Completing the square for H₆⁵⁺ as a trigonal antiprism

Nuclei 1–3 (charge 1) are at height z = 0.6, 0.9 from the z axis, at azimuths 0°, 120° and 240°; nuclei 4–6 (charge 1) are at height z = −0.6, 0.9 from the z axis, at azimuths 60°, 180° and 300°. They are held fixed. An electron in ℝ³, at distances r₁, …, r₆ from them, has H = −½Δ − 1/r₁ − … − 1/r₆ in atomic units. We bound its ground energy E from below by an inequality that holds point by point.

Bounds are rounded outwards (lower ones down, upper ones up). Gaps, and the percentages of them closed, come from the printed numbers.

For any real vector field F, ‖∇ψ + Fψ‖² ≥ 0 shows that E is at least the infimum of W = V + ½div F − ½|F|², V being H's potential. With unit vectors uᵢ pointing away from the nuclei, div uᵢ = 2/rᵢ. So F = u₁ + u₂ + u₃ + u₄ + u₅ + u₆ cancels V exactly, but reaches |F| = 6 far away and proves only E ≥ −18.

The point group D₃d makes all 6 sites equivalent. The distances are
site | to 1 | to 2 | to 3 | to 4 | to 5 | to 6
1 | 0 | 1.56 | 1.56 | 1.5 | 2.16 | 1.5

Keep those cusps but let F = Σ fᵢuᵢ weaken with tᵢ = rᵢ/(rᵢ + 1.2). Then V + ½div F = Σ [(fᵢ − Zᵢ)/rᵢ + ½uᵢ·∇fᵢ], Zᵢ being the charges. Tuning the coefficients, and then searching among round ones nearby, gives
f₁ = 1 − 1.6t₁ − 2.9t₁² + 1.2t₁(t₂+t₃) + 1.3t₁(t₄+t₆) − 1.1t₁t₅,
and the others by symmetry. Far away every t is 1, so Σ fᵢ = 6×0.4 = 2.4 and W = −2.88. At some nearer points, in floating point, with W from the two rounded columns before it:
point | all tᵢ | all fᵢ | V + ½div F | ½F² | W
centroid | 0.47 0.47 0.47 0.47 0.47 0.47 | 0.47 0.47 0.47 0.47 0.47 0.47 | −4.327 | 0.000 | −4.327
midway 1–4 | 0.38 0.53 0.59 0.38 0.59 0.53 | 0.68 0.33 0.30 0.68 0.30 0.33 | −3.794 | 0.428 | −4.222
midway 1–2 | 0.39 0.39 0.53 0.52 0.58 0.58 | 0.67 0.67 0.34 0.35 0.29 0.29 | −3.782 | 0.422 | −4.204
1.2 beyond 1, seen from the centroid | 0.50 0.68 0.68 0.67 0.74 0.67 | 0.76 0.27 0.27 0.27 0.34 0.27 | −1.650 | 2.193 | −3.843
At a nucleus W stays finite, but can depend on the direction of approach: −3.48 ± 0.28 at 1. The lowest value that a search finds is −4.327, at the distances 1.1, 1.1, 1.1, 1.1, 1.1, 1.1 from the nuclei. Points prove nothing between them, so interval arithmetic covers space, up to symmetry, with about 40000 boxes, and proves W ≥ −4.33 in all of them and beyond. Hence E ≥ −4.33.

W is concave in the coefficients, so tuning them is a convex problem. The proved floors below come from unrounded coefficients, tuned with a penalty on their size and a margin far away to spare boxes; the last column is the optimum without those, on sample points and uncertified. If ten million boxes give no proof, the penalty is raised, and the table counts only the last try. Gaps are measured from the top of −4.18293 ≤ E ≤ −4.18210, which 19 Sturmian shells give in 2.6 s.
terms in fᵢ | coefficients | E ≥ | gap/(−E) | boxes | time | optimum
tᵢ | 1 | −6.21 | 48% | 1000 | 0.5 s | −6.19
up to tᵢ² | 2 | −5.98 | 43% | 2000 | 0.3 s | −5.90
up to tᵢ⁴ | 4 | −4.61 | 10% | 20000 | 0.6 s | −4.60
up to tᵢ², tᵢtⱼ | 5 | −4.3 | 2.8% | 70000 | 1.4 s | −4.29
up to tᵢ³, tᵢtⱼ | 6 | −4.23 | 1.1% | 700000 | 6.4 s | −4.229
up to tᵢ⁴, tᵢtⱼ, tᵢ²tⱼ, tᵢtⱼ² | 13 | −4.197 | 0.36% | 5000000 | 39 s | −4.195

From the optimum −5.90, two more powers of tᵢ close 76% of the gap, and the products tᵢtⱼ instead close 94%. In the second row, 94% of the optimum's Lagrange multipliers sit within 0.06 of {1–6}, where W swings over −4.80 ± 1.10 with the direction. With the products that swing is ± 0.32. Leaving out one product and its symmetric partners lowers the optimum −4.29 to −4.43 for t₁t₄ (1.5 apart), −4.42 for t₁t₂ (1.56 apart) and −4.35 for t₁t₅ (2.16 apart).